Free energy of the spin-½ XY model in a field on the bilayer triangular lattice with two types of bond at T = 4

The infinite bilayer triangular lattice has sites A and B in each cell (x,y). With a bare letter meaning cell 0, the bonds of type 1 are the translates of A–A(1,0), A–A(0,1), A–A(1,−1) and A–B; those of type 2 are the translates of B–B(1,0), B–B(0,1) and B–B(1,−1). Each site has Pauli matrices X, Y, Z, and H is the sum of −XᵢXⱼ − YᵢYⱼ over bonds of type 1, (1/2) XᵢXⱼ + (1/2) YᵢYⱼ over bonds of type 2 and −Zᵢ over sites. Bound f = −T ln tr e^(−H/T) per site.

Bounds are rounded outwards (lower ones down, upper ones up). Gaps and their scale Δ come from the printed numbers, and Δ is rounded up.

Cover the lattice with copies of a tile of N sites. The product of their Gibbs states gives Nf ≤ −T ln tr e^(−H_tile/T) + ⟨cut bonds⟩ (Gibbs–Bogoliubov). For a lower bound, put bonds related by H's symmetries in one class, and divide each coupling in the tile by the share of its class that the tiles keep. H is then the mean of that tiling's symmetric images, and as f is concave in H, Nf is at least the scaled tile's free energy.

The tile 1 = A, 2 = B has these levels, with Sᶻ = ΣZᵢ/2.
Sᶻ = 0: on ↑↓, ↓↑, [0, −2; −2, 0] gives −2, 2
Sᶻ = ±1: 0
These are without the field, which adds −2 Sᶻ.
The trace is 2e^(1/2) + 2e^(−1/2) ≈ 4.5105, and the cut bonds average zero, so f ≤ −3.0128. It lacks a class of bond, and so gives no lower bound.

The tile 1 = A(0,−1), 2 = B(0,−1), 3 = A, 4 = B, repeated by (1,0) and (0,2), has these levels.
Sᶻ = 0: on ↑↑↓↓, ↑↓↑↓, ↑↓↓↑, ↓↑↑↓, ↓↑↓↑, ↓↓↑↑, [0, 0, 1, −2, 0, 0; 0, 0, −2, −2, 0, 0; 1, −2, 0, 0, −2, −2; −2, −2, 0, 0, −2, 1; 0, 0, −2, −2, 0, 0; 0, 0, −2, 1, 0, 0] gives −√17, −3, 0 (×2), 3, √17
Sᶻ = ±1: on ↑↑↑↓, ↑↑↓↑, ↑↓↑↑, ↓↑↑↑, [0, −2, 1, 0; −2, 0, 0, −2; 1, 0, 0, −2; 0, −2, −2, 0] gives −3, −2, 2, 3
Sᶻ = ±2: 0
These are without the field, which adds −2 Sᶻ.
The trace is e^(5/4) + e^(1.03) + 2e^(1) + e^(3/4) + e^(1/4) + … ≈ 21.761, so f ≤ −3.0801. Scaling 1–3, 2–4 by 6 makes the trace e^(9/2) + e^(3.55) + e^(2.55) + e^(2.05) + e^(1.80) + … ≈ 160.46, so f ≥ −5.0781.

These are the bounds from the tiles found to keep the most squared coupling, with times that leave out that search.
N | bonds kept | f ≥ | f ≤ | time
2 | 1 of 7 | – | −3.0128 | <0.01 s
4 | 4 of 14 | −5.0781 | −3.0801 | 0.01 s
6 | 9 of 21 | −4.2385 | −3.1597 | 0.02 s
8 | 14 of 28 | −4.0576 | −3.2007 | 0.04 s
10 | 19 of 35 | −3.9665 | −3.2250 | 0.2 s
12 | 24 of 42 | −3.9145 | −3.2413 | 3 s

Now order the sites by y, then x, then letter. Give each a shield, a few earlier sites, and let h be its bonds to earlier sites plus its field. By strong subadditivity, f is at least the mean over sites of ⟨h⟩ − T[S(site and shield) − S(shield)]. Each term alone is at least −T ln λmax(R), where R is e^(−h/T) traced over the site.
A has the earlier neighbours A(−1,0), A(1,−1), A(0,−1), and R has eigenvalues 2.181 (×2), 2.202 (×2), 2.433, 2.499, 3.003, 3.026. Its shield then grows by A(2,−1), B(−1,0).
B has the earlier neighbours A, B(−1,0), B(1,−1), B(0,−1), and R spans 2.095 to 2.694. Its shield then grows by B(2,−1).
So −2 ln(3.026 × 2.694) gives f ≥ −4.20. The Markov entropy decomposition instead minimizes that mean over density matrices that agree wherever their images under H's symmetries overlap, with shields grown to k sites. Its gap to the best tiling's f ≤ −3.2413 is given relative to Δ = 0.817, the most that the best lower bound lets f lie below −T ln 2.
k | unknown averages | f ≥ | gap/Δ | time
3 | 93 | −3.7507 | 62% | 0.4 s
4 | 185 | −3.6887 | 55% | 0.6 s
5 | 940 | −3.5892 | 43% | 6 s

These are some uncertified averages in the density matrices that attain those bounds, with a dash where none of them holds the sites.
average | k = 3 | k = 4 | k = 5
⟨XX⟩ on A, A(1,0) | 0.396 | 0.379 | 0.366
⟨XX⟩ on A, B | 0.281 | 0.281 | 0.196
⟨XX⟩ on B, B(1,0) | −0.152 | −0.152 | −0.094
⟨Z⟩ on A | 0.143 | 0.147 | 0.151
⟨Z⟩ on B | 0.206 | 0.206 | 0.218
⟨XX⟩ on A, A(2,−1) | 0.563 | 0.339 | 0.322
⟨XX⟩ on A(−1,0), A(2,−1) | – | 0.472 | 0.424
⟨XX⟩ on A(0,−1), A(2,−1) | – | 0.476 | 0.488
⟨XX⟩ on A, B(−1,0) | −0.278 | −0.278 | −0.024

With translations as the only lattice symmetry, k = 4 gives −3.6963. For comparison, the high-temperature series −T ln 2 − (23/8)T⁻¹ − (7/4)T⁻² + (965/192)T⁻³ is no bound. It is set beside the bounds on f here.
T | k = 4 ≥ | tiles ≤ | series
16 | −11.309 | −11.212 | −11.276
8 | −5.991 | −5.789 | −5.922
4 | −3.689 | −3.241 | −3.522
2 | −3.004 | −2.176 | −2.633
1 | −2.920 | −1.793 | −0.292